Is there a gap in a qutrit chain with the moves 01 ↔ 22, 10 ↔ 12 and 11 ↔ 21?

Each site of an infinite chain has the states |0⟩, |1⟩, |2⟩, and H = Σhᵢ, where hᵢ acts on 2 consecutive sites as P₁ + P₂ + P₃ + P₄, with orthogonal projectors on
P₁: |01⟩ + 2|22⟩
P₂: 3|10⟩ − |12⟩
P₃: 2|11⟩ − |21⟩
P₄: the span of |02⟩, |20⟩
Bound Δ, the infimum of the positive spectrum over all finite defects and domain walls between zero-energy states.

All bounds are rounded outwards (lower ones down, upper ones up). The percentage width comes from the printed bounds, as does the percentage after “at least”, which is rounded down.

Up to period 3, the repeating pattern on which no term acts is 0.

Upper bounds. H maps a finite defect in such patterns only to other shapes and positions of it, and any positive level among these is at least Δ (z is the Bloch phase per step, tried at ±1). A search of hundreds of defects for low levels gave these examples:
- …000 2 000… cannot move. On it H = 2.
- …000 1 000… reaches more than 1000 shapes. Keeping 3, 10, 40, 200, 1000 of them, always adding the narrowest neighbour (widths up to 2, 4, 4, 6, 7), and minimizing ⟨H²⟩/⟨H⟩, which ignores zero modes, gives Δ ≤ 0.876, 0.811, 0.811, 0.811, 0.811, the last at z = 1.

On 3 sites, h₁+h₂ splits the strings on which it acts into connected classes:
001 022: [[1,2], [2,9]]/5, characteristic polynomial 5x² − 10x + 1, eigenvalues (5 − 2√5)/5, (5 + 2√5)/5
002 (and 1 more with this spectrum): 1
010 012 201 220 222: [[11,−3,0,4,0], [−3,3,0,0,4], [0,0,12,0,4], [4,0,0,18,0], [0,4,4,0,16]]/10, characteristic polynomial (x − 2)(625x⁴ − 2500x³ + 3225x² − 1450x + 102), eigenvalues 0.0856, 0.938, 1.06, 1.91, …
the 9 strings connected to 011: eigenvalues 0.0687, 0.358, 0.596, 0.762, …
020 (and 1 more with this spectrum): 2
100 120: [[9,−3], [−3,11]]/10, characteristic polynomial 10x² − 20x + 9, eigenvalues (10 − √10)/10, (10 + √10)/10
110 112 210 212: [[17,−3,−4,0], [−3,9,0,−4], [−4,0,11,−3], [0,−4,−3,3]]/10, eigenvalues 0, 1 (×2), 2

Lower bounds. Let εₘ be the least nonzero level of m consecutive terms with open ends. Terms more than 1 apart commute, so their products are ≥ 0, and ‖h‖ ≤ 1. Squaring the block and adding its translates, as Knabe did, then gives Δ ≥ (mεₘ − 1)/(m − 1), which no length below makes positive. More flexibly, a semidefinite program makes Σᵢⱼhᵢhⱼ/(m − |i − j|) − γΣhᵢ/m + Y⊗1 − 1⊗Y ≥ 0 on the block, where Y acts on the excited states of m − 1 terms, within each class of strings that they connect. Over all translates Y cancels and only distant products are missing, so H² ≥ γH and Δ ≥ γ.
m | largest matrix | εₘ ≥ | in the class of | unknowns in Y | γ | seconds
2 | 9 | 0.0686 | 011 | 5 | fails (≈ −0.83) | 0.02
3 | 36 | 0.0745 | 0011 | 76 | 0.165 | 0.1
4 | 196 | 0.0841 | 00011 | 920 | 0.289 | 2

What mattered at m = 4. Each version of that inequality is limited by a worst block state (uncertified), whose products at distance 0, 1, … add up to about the best γ, in units of its energy. With Y = 0 it has 3, 47, 46, 4% of its energy on successive terms, whereas Y forces equal shares.
version | % of its energy in the leading parts of h | products by distance | γ
Y = 0 | P₃: 87, P₁: 11, P₄: 2, the rest: <1 | 1.000, −1.243, 0.048, ≈0 | none
no products beyond distance 1 | P₃: 86, P₁: 11, P₄: 2, P₂: 1 | 1.000, −0.892 | 0.108
full | P₃: 87, P₁: 11, P₄: 1, the rest: 1 | 1.000, −0.865, 0.104, 0.049 | 0.289

So 0.289 ≤ Δ ≤ 0.811, a width of 64% of the upper bound. The level ε₄ ≤ 0.0842, with 3, 48, 44, 5% of its energy on successive terms, lies at least 70% below Δ: the ends put it inside the bulk gap.